Saturation field of competing exchange on the pendant-spin hexaboride net, J = (0.5, 1, −2)

Spins 1/2 sit on the infinite hexaboride net with one extra site hanging from every site. Its 3D cell has twelve sites (A1 to A6, B1 to B6), and A5(1,0,0) is A5 shifted by (1,0,0) cells. Each cell's 21 bonds form three symmetry classes:
class 1, J₁ = 0.5: A1–A2, A1–A3, A1–A4, A1–A6, A2–A3, A2–A4, A2–A5, A3–A5, A3–A6, A4–A5, A4–A6, A5–A6 (making octahedra)
class 2, J₂ = 1: A1–A5(1,0,0), A2–A6(0,−1,0), A3–A4(0,0,−1) (making dimers)
class 3, J₃ = −2: A1–B1, A2–B2, A3–B6, A4–B5, A5–B4, A6–B3 (to the pendant sites, making dimers)
H = Σ J Sᵢ·Sⱼ − h Σ Sᶻᵢ counts each bond once, with ħ = 1. Bound h*, the least h at which the fully polarized state is a ground state.

Bounds are rounded outwards (lower ones down, upper ones up), and a tiny safety margin can shift even round values. Gaps come from the printed bounds.

Let p₁, p₂, p₃ average the singlet projector Π = 1/4 − S·S by class, and n average ν = 1/2 − Sᶻ. A cell's energy exceeds the polarized state's by −6p₁ − 3p₂ + 12p₃ + 12hn. Since 0 ≤ Πᵢⱼ ≤ νᵢ + νⱼ, and the antiferromagnetic couplings sum to 3 at A1 and 0 at B1, h* ≤ 3.

Give a magnon, or one flipped spin, the amplitudes u = 0, −3, 3, 3, 0, −3, 0, −1, −1, 0, 1, 1 on A1, A2, A3, A4, A5, A6, B1, B2, B3, B4, B5, B6, changing sign with each step along the second or third axis. A bond's Π is then (Δu)²/2, and by class Σ(Δu)² is 8 × 3² + 4 × 6² = 216, 2 × 6² = 72 and 4 × 2² = 16. So h* ≥ (0.5 × 216 + 72 − 2 × 16)/(2 × 40) = 37/20 = 1.85.

A search for compact bound states of two, three or four magnons found none that beats one magnon.

Spread the coefficients of −6p₁ − 3p₂ + 12p₃ + 12hn over a cluster to make an operator W, perhaps with added terms whose weights cancel over equivalent places. If W ≥ 0, then summing its symmetry copies shows that no state lies below the polarized one, so h* ≤ h. Here is one of 6 clusters tried with tuned weights, the best trade-off of bound and simplicity in its size range:
I, a class-2 bond with four of its ten neighbours: A1, A5(1,0,0), B1, A2, A3, A4
The table has the best h at which a search by Newton's method certified each, to 0.001, with the number of free weights in brackets.
cluster | sites | equal weights | tuned weights | added pair terms | added three-site terms | gap relative to 1.850 | seconds
I | 6 | 2.001 | 1.851 (5) | 1.851 (13) | 1.851 (32) | 0.054% | 0.5

At h = 1.86, number the sites of I from 1 to 6 and share out these weights evenly:
Π, class 1, total −6: −2 over 1–4; −2 over 1–5, 1–6; −2 over 4–5, 4–6
Π, class 2, total −3: −3 over 1–2
Π, class 3, total 12: 12 over 1–3
ν, A sites, total 11.16: 2.1 over 1; 3 over 2; 3 over 4; 3.06 over 5, 6
ν, B sites, total 11.16: 11.16 over 3
With 1 to 6 flipped spins, W's lowest levels are 0.00067, 0.55, 1.6, 4.9, 13, 22. Interval Cholesky factorization proves W ≥ 0.00066 outside the polarized state, where it vanishes, so h* ≤ 1.86. The table's 1.851 comes from a separate certificate at that h, with the weights tuned to seven decimals.

The best upper bound is the table's entry for I with tuned weights, whose certificate isn't printed. So 1.850 ≤ h* ≤ 1.851. The two sides are only 0.001 apart.